Boundary terms in a cluster bound for the Hubbard model of poly(1,3-cyclobutadienylene 1,4-fulvenylene)

An infinite chain of C10H6 units is modelled by one π orbital on each of the sites A, B, C, D, E, F, G, L, M, O (carbon). Each cell's bonds, with the far end's cell offset in brackets, are of six types:
  α: E–F, G–L, with t = 2.6
  β: M–O, with t = 2.6
  γ: A–B, A–D, B–C, C–D, with t = 2.4
  δ: C–E, L–A(1), with t = 2.2
  ζ: E–M, L–M, with t = 2.2
  θ: F–G, with t = 2.2
Coordination numbers are 3 for A, C, E, L and M, 2 for B, D, F and G, and 1 for O.

  H = −Σ_bonds t T_ij + Σ_sites (U/2) q_i²,

with T_ij = Σ_σ (c†_iσ c_jσ + h.c.) and q_i = n_i − 1. Here U = 6. Energies are in eV. There is n = 1 electron per site, and e is the ground-state energy per site.

Take the clusters I = C0 E0 F0 G0 M0 O0 and II = L0 A1 B1 C1 D1 E1, with sites numbered 1 to 6 in that order. Sites are named by position, so B1 is site B of cell 1. Which equalities between the means of equivalent operators raise their lower bound on e most, once the weights of H's own terms are optimized?

Bounds are rounded outwards (lower ones down, upper ones up), and a tiny safety margin can shift even round values. Gaps and percentages come from the printed numbers.

Averaging a ground state over the lattice's symmetries keeps its energy and gives equivalent terms equal means. The equivalent sites are A ~ C, B ~ D, E ~ L and F ~ G. So if a cluster operator h has the same total coefficient, for each type of term, as one cell of H − μ Σ q_i, then 10e = ⟨h⟩, which is at least the lowest level λ of h over all sectors of particle number and Sᶻ. Each bound has its own best μ, and a cluster's means refer to a mixture of the lowest states of h with the right density. Cluster I has the bonds α 23, β 56, δ 12, ζ 25, θ 34. Cluster II has the bonds γ 23 25 34 45, δ 12 46. Equal weights on all their symmetric copies give
  h on I = −5.2 T_23 − 2.6 T_56 − 2.2(T_12 + T_34) − 4.4 T_25 + 3(q_1² + q_2² + q_3² + q_4² + q_5² + q_6²) − μ[(q_1 + q_2 + q_3 + q_4 + q_5 + q_6)],
  h on II = −2.4(T_23 + T_25 + T_34 + T_45) − 1.1(T_12 + T_46) + 1.5(q_1² + q_2² + q_4² + q_6²) + 3(q_3² + q_5²) − μ[0.5(q_1 + q_2 + q_4 + q_6) + (q_3 + q_5)],
and, adding the two λ, e ≥ −2.2709 at μ ≈ 0.00. The largest sector has 400 states. Some of the means that should agree are (uncertified)
  q_1² in I 0.117, q_2² in II 0.355;
  q_2² in I 0.411, q_1² in II 0.162;
  q_3² in I 0.368, q_4² in I 0.163;
  T_12 in I 0.762, T_12 in II 1.043.
The optimized weights, at μ = 0, round to
  h on I = −5.2 T_23 − 2.6 T_56 − 2.53 T_12 − 4.4 T_25 − 2.2 T_34 + 0.5 q_1² + 6.14 q_2² + 5.35 q_3² + 0.65 q_4² + 3 q_5² + 3 q_6².
  h on II = −9.6(T_23 + T_25 + T_34 + T_45)/4 − 1.87(T_12 + T_46)/2 + 5.5(q_2² + q_4²)/2 + 6(q_3² + q_5²)/2 − 0.14(q_1² + q_6²)/2.
With 0, 1, 2, … electrons the lowest levels are about 18.64, 5.94, −3.67, −8.50, −11.79, −13.04, −13.921, −13.04, −11.79, −8.50, −3.67, 5.94, 18.64 on I; 11.36, 3.63, −3.10, −5.16, −7.06, −7.575, −7.575, −7.575, −7.06, −5.16, −3.10, 3.63, 11.36 on II. The proved minima give e ≥ [−13.9214 − 7.5748]/10 ≥ −2.1497.

Upper bounds come from trial states. Uncorrelated sites, filled at random so as to minimize just the on-site terms, have energy 0. A Hartree–Fock state (local spins up to 0.35, a net spin of 0.03 per site) gives e ≤ −1.6985. Matrix-product states of bond dimension 16, 40 and 100 give e ≤ −1.8710, −1.9043 and −1.9093. A gap is the distance from a lower bound to −1.9093, relative to the energy 1.9093 gained over the uncorrelated sites.

If operators O₁ and O₂ are equivalent in the lattice, a multiple of O₁ − O₂ may be added to h, and the best one forces ⟨O₁⟩ = ⟨O₂⟩. Below, operators are averaged over the permutations generated by (3 5) and (1 6)(2 4) in II. We write S_i for the spin at i, X_ij = Σ_σ (c†_iσ c_jσ + h.c.)(n_i,−σ − ½), Y_ij = Σ_σ (c†_iσ c_jσ + h.c.)(n_i,−σ − n_j,−σ)² and S_ij = ½ c†_i σ c_j + h.c. (σ being the Pauli matrices). For the five types of operator whose means disagree most, among simple ones on up to three orbitals, imposing just the most violated relation gives
  T_46 in I − T_36 in I, with mean 0.358: e ≥ −2.1373;
  T_35 in I − T_45 in I, with mean 0.328: e ≥ −2.1410;
  Y_46 in I − Y_36 in I, with mean 0.195: e ≥ −2.1410;
  S_6·S_35 in I − S_6·S_45 in I, with mean 0.185: e ≥ −2.1387;
  Y_35 in I − Y_45 in I, with mean 0.183: e ≥ −2.1428.
Each step below makes such trials and keeps the best, reoptimizing all coefficients. An arrow is a translation, and ~ another symmetry.
step | O₁ | O₂ | their sites | ⟨O₁⟩, ⟨O₂⟩ before | both after | lower bound | its rise as a share of the starting gap
1 | T_46 in I | T_36 in I | G0 O0 ~ F0 O0 | 0.00002, −0.358 | −0.157 | −2.1373 | 5.2%
2 | T_35 in I | T_45 in I | F0 M0 ~ G0 M0 | 0.112, −0.491 | −0.015 | −2.0976 | 17%
3 | S_6·S_35 in I | S_6·S_45 in I | O0 F0 M0 ~ O0 G0 M0 | 0.262, 0.040 | 0.162 | −2.0835 | 5.9%
4 | X_35 in I | X_45 in I | F0 M0 ~ G0 M0 | 0.060, −0.092 | 0.027 | −2.0748 | 3.6%
5 | S_3·S_5 in I | S_4·S_5 in I | F0 M0 ~ G0 M0 | 0.033, −0.025 | 0.013 | −2.0735 | 0.5%
6 | X_53 in I | X_54 in I | M0 F0 ~ M0 G0 | 0.049, 0.008 | 0.035 | −2.0721 | 0.6%
7 | X_46 in I | X_36 in I | G0 O0 ~ F0 O0 | 0.025, −0.017 | −0.009 | −2.0714 | 0.3%
8 | S_3·S_46 in I | S_4·S_36 in I | F0 G0 O0 ~ G0 F0 O0 | 0.097, 0.071 | 0.091 | −2.0710 | 0.2%
9 | q_4 T_35 in I | q_3 T_45 in I | G0 F0 M0 ~ F0 G0 M0 | 0.027, 0.003 | 0.011 | −2.0707 | 0.1%
10 | Y_45 in I | Y_35 in I | G0 M0 ~ F0 M0 | −0.023, −0.033 | −0.030 | −2.0706 | 0.04%
11 | S_1·S_2 in II | S_1·S_2 in I | L0 A1 ~ C0 E0 | −0.209, −0.217 | −0.214 | −2.0705 | 0.04%

Optimizing the weights of H's terms imposes 7 relations and gives −2.1497. Whole families, with P_ij = c†_i↑ c†_i↓ c_j↓ c_j↑ + h.c. and R_kij = c†_k↑ c†_k↓ (c_i↓ c_j↑ + c_j↓ c_i↑) + h.c., add to that:
family | more relations | lower bound | share of that gap closed
+ T_ij | 2 | −2.0976 | 22%
+ S_k·S_ij | 5 | −2.1024 | 20%
+ q_k² T_ij | 5 | −2.1077 | 17%
+ Y_ij | 3 | −2.1229 | 11%
+ R_kij | 5 | −2.1336 | 6.7%
+ q_k T_ij | 5 | −2.1350 | 6.1%
+ P_ij | 3 | −2.1371 | 5.2%
+ S_i·S_j | 3 | −2.1442 | 2.3%
+ X_ij | 7 | −2.1466 | 1.3%
+ q_k² S_i·S_j | 5 | −2.1467 | 1.2%
+ the families on up to two orbitals together | 31 | −2.0741 | 31%
+ the families on up to three orbitals together | 62 | −2.0692 | 33%
The first eight families' largest mismatches at the optimized weights are T_46 in I 0.00002 against T_36 in I −0.358; S_6·S_35 in I 0.185 against S_6·S_45 in I −0.00001; q_5² T_46 in I 0.00001 against q_5² T_36 in I −0.158; Y_46 in I 0.00001 against Y_36 in I −0.195; R_536 in I 0.000 against R_546 in I −0.102; q_5 T_46 in I 0.102 against q_5 T_36 in I 0.000; P_45 in I 0.012 against P_35 in I −0.011; S_4·S_6 in I 0.046 against S_3·S_6 in I −0.054.
The families q_i² q_j², q_i q_j, q_i q_j², q_k q_i q_j and q_k S_i·S_j, with 19 relations in all, gain next to nothing alone and have no row. The last row took 5 s from a warm start, and the eleven chosen relations reach 98% of its gain over their starting point.

The gap 0.1599 of the best bound splits among the terms of H by the difference of their uncertified means:
term | coefficient per site | mean in the bound | in the best trial state | part of the gap
q_i² on A and C | 0.6 | 0.3453 | 0.3006 | −0.027
q_i² on B and D | 0.6 | 0.2416 | 0.2177 | −0.014
q_i² on E and L | 0.6 | 0.3536 | 0.3371 | −0.010
q_i² on F and G | 0.6 | 0.3266 | 0.3084 | −0.011
q_i² on M | 0.3 | 0.3287 | 0.3235 | −0.002
q_i² on O | 0.3 | 0.2644 | 0.2708 | 0.002
T_ij on α bonds | −0.52 | 1.2337 | 1.3162 | −0.043
T_ij on β bonds | −0.26 | 1.5280 | 1.5716 | −0.011
T_ij on γ bonds | −0.96 | 0.9084 | 0.8773 | 0.030
T_ij on δ bonds | −0.44 | 1.1459 | 0.8674 | 0.123
T_ij on ζ bonds | −0.44 | 0.7468 | 0.6146 | 0.058
T_ij on θ bonds | −0.22 | 1.1982 | 0.9030 | 0.065

Result: −2.0692 ≤ e ≤ −1.9093 eV, a gap of 8.4%. The lower bound comes from adding the families on up to three orbitals together, by a separate certificate that is not shown. The best mean-field energy found, −1.6985, is too high by 0.2108 to 0.3707.